Is the CCSD density matrix that of any state? FSiO⁻ with Si–F at 2.9 Å, (6e, 6o)

The model geometry is Cs, with these bond lengths in Å: Si–O 1.56; Si–F 1.71. Angle: F–Si–O 110°. From there Si–F is set to 2.9 Å, the pieces moving rigidly. H is the Coulomb Hamiltonian of 6 electrons in the 6 natural orbitals of a ¹A′ CASSCF/cc-pVDZ solution, with 13 inner orbitals (11 a′, 2 a″) kept full. This finite model is defined by its integrals in double precision, and its lower bounds say nothing about the continuum.

Orbitals (Cs labels; main atomic weights):
1 (a′): σ(Si–O); O 2p 72%, Si 3p 20%
2 (a′): in-plane π(Si–O); O 2p 82%, Si 3p 15%
3 (a″): π(Si–O); O 2p 79%, Si 3p 20%
4 (a″): π*(Si–O); Si 3p 58%, O 2p 18%, non-valence 24%
5 (a′): in-plane π*(Si–O); Si 3p 52%, O 2p 14%, non-valence 31%
6 (a′): σ*(Si–O); Si 3p 41%, O 2p 12%, non-valence 28%

The determinant Φ with occupations |222000⟩ lies at −463.2074 hartree. E is H's lowest singlet eigenvalue, in millihartree (mEh) from there, and −E will be called the correlation energy. Which positivity conditions do the CCSD moments break, and does that take the CCSD energy below E?

Energy bounds are rounded outwards (lower ones down, upper ones up), and the Hartree–Fock, MP2, CCSD and CCSD(T) energies towards E. The bounds' gaps, and the percentages that follow, come from the printed numbers.

⟨H⟩ is linear in the one- and two-electron density matrices (the moments), so its minimum under conditions that every state obeys is a lower bound, here certified in interval arithmetic. The minimizing moments are called the optimum. With annihilators a, occupations n = a†a and their total N, ⟨B†B⟩ ≥ 0 for any linear combination B of monomials aa (D), a†a† (Q) or a†a (G). For aaa (T1) or a†aa (T2), the three-electron terms cancel in ⟨B†B + BB†⟩ ≥ 0. The moments are spin-invariant, and obey the sum rules ⟨X(N − 6)⟩ = ⟨XS_z⟩ = 0 for X = 1 or a†a.

Full CI (95 ¹A′ functions) gives a state Ψ with the leading weights |222000⟩ 0.946, |211110⟩ 0.013, |220200⟩ 0.010, |121101⟩ 0.0083, |202020⟩ 0.0080, |112011⟩ 0.0076. Ψ proves E ≤ −120.189 and is numerically exact, so a lower bound's gap to that is its own slack. MP2, CCSD (iterated from the CISD amplitudes) and CCSD(T) are floating-point values for the same H, on the restricted Hartree–Fock solution that Φ relaxes to. Its HOMO–LUMO gap is 0.91 hartree. In mEh from Φ, it lies at −0.112, MP2 at −124.671, CCSD at −118.579 and CCSD(T) at −119.073.

The CCSD moments are symmetrized matrix elements between its left (Λ) and right states. They obey the sum rules and give its energy, but since the two states differ, squares need not be positive. Like the optima, they are uncertified. In this selection, n with no arrow counts both spins, and S is an orbital's spin.
rounded mean of | Ψ | CCSD | DQG+T1+T2 | DQG
n₁ | 1.973 | 1.974 | 1.973 | 1.971
n₂ | 1.960 | 1.962 | 1.959 | 1.957
n₃ | 1.954 | 1.956 | 1.953 | 1.950
n₄ | 0.046 | 0.044 | 0.047 | 0.050
n₅ | 0.040 | 0.038 | 0.041 | 0.043
n₆ | 0.027 | 0.026 | 0.027 | 0.029
a†₄↑a†₄↓a₃↓a₃↑ | −0.104 | −0.102 | −0.105 | −0.110
a†₅↑a†₅↓a₂↓a₂↑ | −0.091 | −0.090 | −0.092 | −0.095
a†₆↑a†₆↓a₁↓a₁↑ | −0.066 | −0.066 | −0.067 | −0.069
S₃·S₄ | −0.015 | −0.014 | −0.014 | −0.015
S₂·S₅ | −0.014 | −0.014 | −0.014 | −0.015

An eigenvalue is the least value of a condition's mean square over B with coefficients of norm 1. For the CCSD moments:
condition | eigenvalue | its operator B
D | −0.00017 | 0.89 a₄↓a₄↑ − 0.45 a₅↓a₅↑ + …
Q | −0.00017 | 0.90 a†₃↑a†₃↓ − 0.43 a†₂↑a†₂↓ + …
G | −0.00016 | 0.79 a†₃↑a₄↓ + 0.61 a†₂↑a₅↓ + …
T1 | above −10⁻⁵ | –
T2 | −0.00014 | 0.51 n₄↑a₃↑ + 0.29 a†₆↑a₄↑a₁↑ + 0.27 n₄↓a₃↑ + 0.26 n₆↑a₃↑ + 0.25 a†₆↓a₄↓a₁↑ + …

CCSD violates D, for example on orbitals 2 [in-plane π(Si–O)], 3 [π(Si–O)], 4 [π*(Si–O)] and 5 [in-plane π*(Si–O)]. Take B₁ = a₃↑a₂↑ and B₂ = a₅↑a₄↑.
rounded mean of | Ψ | CCSD
B₁†B₁ = n₂↑n₃↑ | 0.95996 | 0.96107
B₂†B₂ = n₄↑n₅↑ | 0.00300 | 0.00203
B₁†B₂ = a†₂↑a†₃↑a₅↑a₄↑ | −0.04712 | −0.04520
In the last column the cross term's size exceeds the Cauchy–Schwarz limit √(0.96107×0.00203) = 0.04417. For B = B₁ + 19B₂, ⟨B†B⟩ = 0.96107 + 361×0.00203 − 38×0.04520 = −0.02370, against 0.25240 in Ψ.

CCSD violates Q, for example on orbitals 2 [in-plane π(Si–O)], 3 [π(Si–O)], 4 [π*(Si–O)] and 5 [in-plane π*(Si–O)]. Take B₁ = a†₄↑a†₅↑ and B₂ = a†₂↑a†₃↑.
rounded mean of | Ψ | CCSD
B₁†B₁ = (1−n₄↑)(1−n₅↑) = 1 − n₄↑ − n₅↑ + n₄↑n₅↑ | 0.96008 | 0.96120
B₂†B₂ = (1−n₂↑)(1−n₃↑) = 1 − n₂↑ − n₃↑ + n₂↑n₃↑ | 0.00300 | 0.00203
B₁†B₂ = a₅↑a₄↑a†₂↑a†₃↑ = a†₂↑a†₃↑a₅↑a₄↑ | −0.04712 | −0.04520
In the last column the cross term's size exceeds the Cauchy–Schwarz limit √(0.96120×0.00203) = 0.04417. For B = B₁ + 19B₂, ⟨B†B⟩ = 0.96120 + 361×0.00203 − 38×0.04520 = −0.02357, against 0.25252 in Ψ.

CCSD violates G, for example on orbitals 2 [in-plane π(Si–O)], 3 [π(Si–O)], 4 [π*(Si–O)] and 5 [in-plane π*(Si–O)]. Take B₁ = a†₅↑a₃↓, B₂ = a†₄↑a₂↓ and B₃ = a†₃↑a₅↓.
rounded mean of | Ψ | CCSD
B₁†B₁ = n₃↓(1−n₅↑) = n₃↓ − n₃↓n₅↑ | 0.96232 | 0.96346
B₂†B₂ = n₂↓(1−n₄↑) = n₂↓ − n₂↓n₄↑ | 0.96225 | 0.96340
B₃†B₃ = (1−n₃↑)n₅↓ = n₅↓ − n₃↑n₅↓ | 0.00524 | 0.00430
B₁†B₂ = a†₃↓a₅↑a†₄↑a₂↓ = −a†₃↓a†₄↑a₅↑a₂↓ | −0.00156 | −0.00156
B₁†B₃ = a†₃↓a₅↑a†₃↑a₅↓ = −a†₃↑a†₃↓a₅↓a₅↑ | 0.01101 | 0.01101
B₂†B₃ = a†₂↓a₄↑a†₃↑a₅↓ = a†₂↓a†₃↑a₅↓a₄↑ | −0.06620 | −0.06448
For B = B₁ − 4B₂ − 57B₃, the last column gives ⟨B†B⟩ = 0.96346 + 16×0.96340 + 3249×0.00430 + 8×0.00156 − 114×0.01101 − 456×0.06448 = −0.29698, against 1.95322 in Ψ.

The lower bounds L are:
conditions | L | gap over −E | seconds
DQ | −745.290 | 520% | 0.04
DQG | −123.342 | 2.6% | 0.08
DQG+T1 | −122.785 | 2.2% | 0.2
DQG+T1+T2 | −120.764 | 0.48% | 0.6
Each comes with an identity ⟨H⟩ − L = a sum of squares, which holds for any moments that obey the sum rules. Split by condition, the certificates found give, in mEh:
certificate | moments | D | Q | G | T1 | T2 | rounding | ⟨H⟩ − L
DQ | Ψ | 310.930 | 314.170 | – | – | – | 0.001 | 625.101
DQ | CCSD | 311.705 | 315.006 | – | – | – | 0.000 | 626.711
DQG | Ψ | 0.090 | 0.212 | 2.850 | – | – | 0.001 | 3.153
DQG | CCSD | 0.009 | 0.147 | 4.607 | – | – | 0.000 | 4.763
DQG+T1 | Ψ | 0.114 | 0.053 | 2.367 | 0.062 | – | 0.000 | 2.596
DQG+T1 | CCSD | −0.019 | −0.014 | 4.179 | 0.060 | – | 0.000 | 4.206
DQG+T1+T2 | Ψ | 0.000 | 0.000 | 0.335 | 0.000 | 0.240 | 0.000 | 0.575
DQG+T1+T2 | CCSD | 0.000 | 0.000 | 1.540 | 0.000 | 0.646 | −0.001 | 2.185

CCSD is at least 1.610 mEh above E (about 1.3% of −E), although no state has its moments. CCSD(T) is at least 1.116 mEh above E (about 0.93% of −E). DQG already shows that MP2 is below E, and DQG+T1+T2 puts it at least 3.907 mEh below (about 3.3% of −E).